Boundary terms in a cluster bound for the ionic Hubbard model on the chain at n = 1/2

Spin-½ electrons move on an infinite one-dimensional lattice with sites A and B in each cell. Each cell's bonds, with the far end's cell offset in brackets, are A–B, B–A(1). Each site has two bonds.

  H = −Σ_bonds t T_ij + Σ_sites [U d_i + ε n_i],

with T_ij = Σ_σ (c†_iσ c_jσ + h.c.), n_i = n_i↑ + n_i↓ and d_i = n_i↑ n_i↓. Here t = 1 and U = 6; ε = 0.5 on A; ε = −0.5 on B. There are n = 1/2 electrons per site, or 1 per cell, and e is the ground-state energy per site.

Take the cluster A0 B0 A1 B1 A2, with sites numbered 1 to 5 in that order. Sites are named by position, so B1 is site B of cell 1. Which equalities between the means of equivalent operators raise its lower bound on e most, starting from equal weights?

Bounds are rounded outwards (lower ones down, upper ones up). Gaps and percentages come from the printed numbers.

Averaging a ground state over the lattice's symmetries keeps its energy and gives equivalent terms equal means. So if a cluster operator h has the same total coefficient, for each type of term, as one cell of H − μ Σ n_i, then 2e − μ = ⟨h⟩, which is at least the lowest level λ of h over all sectors of particle number and Sᶻ. Each bound has its own best μ, and a cluster's means refer to a mixture of the lowest states of h with the right density. The cluster has the bonds 12 23 34 45. Equal weights give
  h = −0.5(T_12 + T_23 + T_34 + T_45) + 2(d_1 + d_3 + d_5) + 3(d_2 + d_4) + (1/6)(n_1 + n_3 + n_5) − 0.25(n_2 + n_4) − μ[(1/3)(n_1 + n_3 + n_5) + 0.5(n_2 + n_4)],
and e ≥ −0.8308 at μ ≈ −0.35. The largest sector has 100 states. Some of the means that should agree are (uncertified)
  d_1 0.003, d_3 0.022;
  n_1 0.289, n_3 0.472;
  T_12 0.792, T_23 0.871.

Upper bounds come from trial states. Uncorrelated sites, filled at random so as to minimize just the on-site terms, have energy −0.25. A Hartree–Fock state in a doubled cell (local spins up to 0.36, hardly any net spin) gives e ≤ −0.7159. Matrix-product states of bond dimension 16, 40 and 100 give e ≤ −0.7699, −0.7706 and −0.7707. A gap is the distance from a lower bound to −0.7707, relative to the energy −0.25 + 0.7707 = 0.5207 gained over the uncorrelated sites.

If operators F and G are equivalent in the lattice, a multiple of F − G may be added to h, and the best one forces ⟨F⟩ = ⟨G⟩. Below, operators are averaged over the permutations generated by (1 5)(2 4). We write S_i for the spin at i, X_ij = Σ_σ (c†_iσ c_jσ + h.c.) n_i,−σ, Y_ij = Σ_σ (c†_iσ c_jσ + h.c.)(n_i,−σ − n_j,−σ)², S_ij = ½ c†_i σ c_j + h.c. (σ being the Pauli matrices) and R_kij = c†_k↑ c†_k↓ (c_i↓ c_j↑ + c_j↓ c_i↑) + h.c. For the five types of operator whose means disagree most, among simple ones on up to three orbitals, imposing just the most violated relation gives
  n_3 − n_1, with mean 0.183: e ≥ −0.8210;
  Y_23 − Y_12, with mean 0.168: e ≥ −0.8185;
  n_2 n_3 − n_1 n_2, with mean 0.134: e ≥ −0.8143;
  n_3 T_12 − n_1 T_23, with mean 0.125: e ≥ −0.8150;
  X_32 − X_12, with mean 0.120: e ≥ −0.8193.
Each step below makes such trials and keeps the best, reoptimizing all coefficients. An arrow is a translation, and ~ another symmetry.
step | F | G | their sites | ⟨F⟩, ⟨G⟩ before | both after | lower bound | its rise as a share of the starting gap
1 | n_2 n_3 | n_1 n_2 | B0 A1 ~ A0 B0 | 0.211, 0.077 | 0.128 | −0.8143 | 27%
2 | X_31 | X_13 | A1 A0 ~ A0 A1 | 0.080, 0.050 | 0.063 | −0.8121 | 3.7%
3 | T_12 | T_23 | A0 B0 ~ B0 A1 | 0.846, 0.769 | 0.808 | −0.8102 | 3.2%
4 | R_123 | R_312 | A0 B0 A1 ~ A1 A0 B0 | 0.069, 0.062 | 0.066 | −0.8094 | 1.3%
5 | S_3·S_12 | S_1·S_23 | A1 A0 B0 ~ A0 B0 A1 | −0.124, −0.130 | −0.124 | −0.8091 | 0.5%
6 | X_32 | X_12 | A1 B0 ~ A0 B0 | 0.092, 0.086 | 0.088 | −0.8089 | 0.3%
7 | n_3 | n_1 | A1 → A0 | 0.361, 0.356 | 0.358 | −0.8086 | 0.5%

Steps 1, 2, 4, 5 and 6 bring in operators that h did not contain. Rounded to three decimals, the final certificate, at μ = −0.49, adds to h
  0.115(n_2 n_3 − n_1 n_2) + 0.571(X_31 − X_13) + 0.24(T_12 − T_23) + 0.424(R_123 − R_312) + 0.149(S_3·S_12 − S_1·S_23) + 0.291(X_32 − X_12) + 0.262(n_3 − n_1).
With 0, 1, 2, … electrons the lowest levels are about 0.00, −0.74, −1.127, −1.127, −1.00, −0.17, 1.80, 4.15, 6.90, 10.27, 13.96. The proved minimum gives e ≥ [−1.1273 − 0.49]/2 ≥ −0.8087. A separate certificate, not shown, has less rounded coefficients, and its own minimum over all particle numbers gives −0.8086.

Optimizing the weights of H's terms imposes 3 relations and gives −0.8089. Whole families, with P_ij = c†_i↑ c†_i↓ c_j↓ c_j↑ + h.c., add to that:
family | more relations | lower bound | share of that gap closed
+ S_k·S_ij | 1 | −0.8085 | 1.0%
+ X_ij | 3 | −0.8086 | 0.8%
+ S_i·S_j | 1 | −0.8087 | 0.5%
+ Y_ij | 1 | −0.8087 | 0.5%
+ n_i n_j | 1 | −0.8087 | 0.5%
+ n_k T_ij | 1 | −0.8088 | 0.3%
+ R_kij | 1 | −0.8088 | 0.3%
+ n_i d_j | 3 | −0.8088 | 0.3%
+ the families on up to two orbitals together | 11 | −0.8082 | 1.8%
+ the families on up to three orbitals together | 17 | −0.8082 | 1.8%
The single families' largest mismatches at the optimized weights are S_1·S_23 −0.113 against S_3·S_12 −0.122; X_23 0.111 against X_21 0.103; S_1·S_2 −0.077 against S_2·S_3 −0.086; Y_23 0.197 against Y_12 0.187; n_2 n_3 0.134 against n_1 n_2 0.130; n_3 T_12 0.213 against n_1 T_23 0.210; R_123 0.063 against R_312 0.057; n_2 d_3 0.0004 against n_2 d_1 0.0002.
The families d_k T_ij, P_ij, d_i d_j, n_k S_i·S_j and d_k S_i·S_j, with five relations in all, gain next to nothing alone and have no row. The last row took 0.1 s from a warm start, and the seven chosen relations reach 98% of its gain over their starting point.

The gap 0.0375 of the best bound splits among the terms of H by the difference of their uncertified means:
term | coefficient per site | mean in the bound | in the best trial state | part of the gap
d_i on A | 3 | 0.0086 | 0.0079 | −0.0021
n_i on A | 0.25 | 0.3573 | 0.3384 | −0.0047
d_i on B | 3 | 0.0140 | 0.0101 | −0.0117
n_i on B | −0.25 | 0.6427 | 0.6616 | −0.0047
T_ij | −1 | 0.8047 | 0.7439 | 0.0608
These approximate parts add up to 0.0376.

Result: −0.8082 ≤ e ≤ −0.7707, a gap of 7.2%. The lower bound comes from adding the families on up to two orbitals together, by a separate certificate that is not shown. The best mean-field energy found, −0.7159, is too high by 0.0548 to 0.0923.